Sum-rule bounds on the polarizability of CaCl⁻

CaCl⁻ has a bond of 2.56 Å, with z pointing from Ca to Cl. Ĥ is the Coulomb Hamiltonian of 8 electrons (30 more are frozen) in 8 orbitals: 10σ² 4π⁴ 11σ² of Hartree–Fock (RHF) in def2-TZVPD, and the 4 virtual combinations spanning their coupled response to an electric field along z. Its rounded integrals define a finite-basis problem, not the continuum one. Energies are in Eh, with totals counted from E(RHF) = −1136.370 Eh. The Fock levels are 10σ −0.287 (96% on Cl), 4π −0.263 (98% on Cl), 11σ −0.026 (99% on Ca), v₁ 0.176, v₂ 0.366 and v₃ 0.379. Percentages are uncertified weights of orbitals on atoms and, below, of vectors in excitations i → a of the RHF determinant (only the largest are listed).

ψ is the lowest of 492 ¹A₁ states (in C₂v). An excited state n, at ω above it, has strength s = |⟨n|Z|ψ⟩|², where Z sums the electrons' coordinates. Bound α_zz = 2Σs/ω in atomic units, from the sums m_k = Σsωᵏ, which are expectation values in ψ, and a sharp floor under ω. Bounds are rounded outwards. Widths are taken from the printed bounds; other table entries, intermediate steps and diagnostics use unrounded values.

Z takes ψ into 491 excited ¹A₁ states, as 62% 11σ → v₁, 19% 4π → v₂ and 16% 10σ → v₃. The lowest (99% 11σ → v₁) has ω ≥ Δ = 0.097. Both ψ and Δ come from an untimed diagonalization, and are then verified. The sums are m₀ = 15.2500, m₁ = 3.45617, m₂ = 1.27042 and m₃ = 0.577723. Putting every ω at Δ gives Unsöld's α_zz ≤ 2m₀/Δ = 30.500/0.097 ≈ 315. The mean is a₁ = m₁/m₀ = 0.22663, so by convexity α_zz ≥ 30.500/0.22663 ≈ 134. With the variance b₁² = m₂/m₀ − a₁² ≈ 0.031944, the worst case is a 2×2 matrix with elements a₁, b₁ and a* that has one level at Δ. That needs a* = 0.097 + 0.031944/(0.22663 − 0.097) ≈ 0.3434, so α_zz ≤ 30.500/(0.22663 − 0.031944/0.3434) ≈ 229. From m₃ the true element is a₂ ≈ 0.3683, and 30.500/(0.22663 − 0.031944/0.3683) ≈ 218.0 is a lower bound again. In general the sums through m_2k fix k Lanczos steps, and α_zz = 2m₀/(a₁ − b₁²/(a₂ − b₂²/…)). As the derivatives of 1/ω alternate in sign, this is too low when cut off after a_k (Gauss), and too high when closed by the a* that puts a pole at Δ (Radau):
k | a_k | b_k | a* | α_zz ≥ | ≤ | width/middle
1 | 0.2266 | 0.1787 | 0.3434 | 134 | 229 | 52%
2 | 0.3683 | 0.1656 | 1.200 | 218.0 | 227.4 | 4.2%
3 | 1.511 | 0.3846 | 0.5737 | 225.2 | 227.0 | 0.80%
4 | 0.9645 | 0.5745 | 0.9415 | 226.16 | 226.79 | 0.28%
5 | 1.979 | 1.215 | 1.520 | 226.37 | 226.72 | 0.15%
6 | 1.826 | 0.5747 | 1.179 | 226.60 | 226.71 | 0.049%
7 | 2.319 | 0.9362 | 0.8655 | 226.644 | 226.690 | 0.020%

The 7 steps take 2 ms. At k = 2, Gauss puts the rounded strengths 10.43 at 0.105 and 4.82 at 0.490, and Radau 9.92 at 0.097, 5.32 at 0.465 and 0.02 at 1.233. The uncertified spectrum's main lines are 9.85 at 0.097 (99% 11σ → v₁), 0.197 at 0.266 (92% 11σ → v₃) and 4.77 at 0.474 (47% 10σ → v₃). Radau's pole at Δ gives 90% of its bound, and the real level 89% of α_zz. The upper side has 7.3% of the unrounded slack. The oscillator strengths sum to 2m₁ = 6.91, against 8 active electrons.

For comparison, coupled Hartree–Fock with all electrons and all of def2-TZVPD gives α_zz = 243 (uncertified). At a frequency ν < 0.097, 2/ω becomes 1/(ω − ν) + 1/(ω + ν). At k = 7, the ν² coefficient of α_zz lies in [21615, 21658], and α_zz(ν) in:
ν | k = 1 | k = 2 | k = 7
0.029 | [136, 249] | [234, 248] | [246.590, 246.681]
0.058 | [144, 344] | [304, 342] | [339.36, 339.84]
0.087 | [157, 1077] | [647, 1070] | [1046, 1061]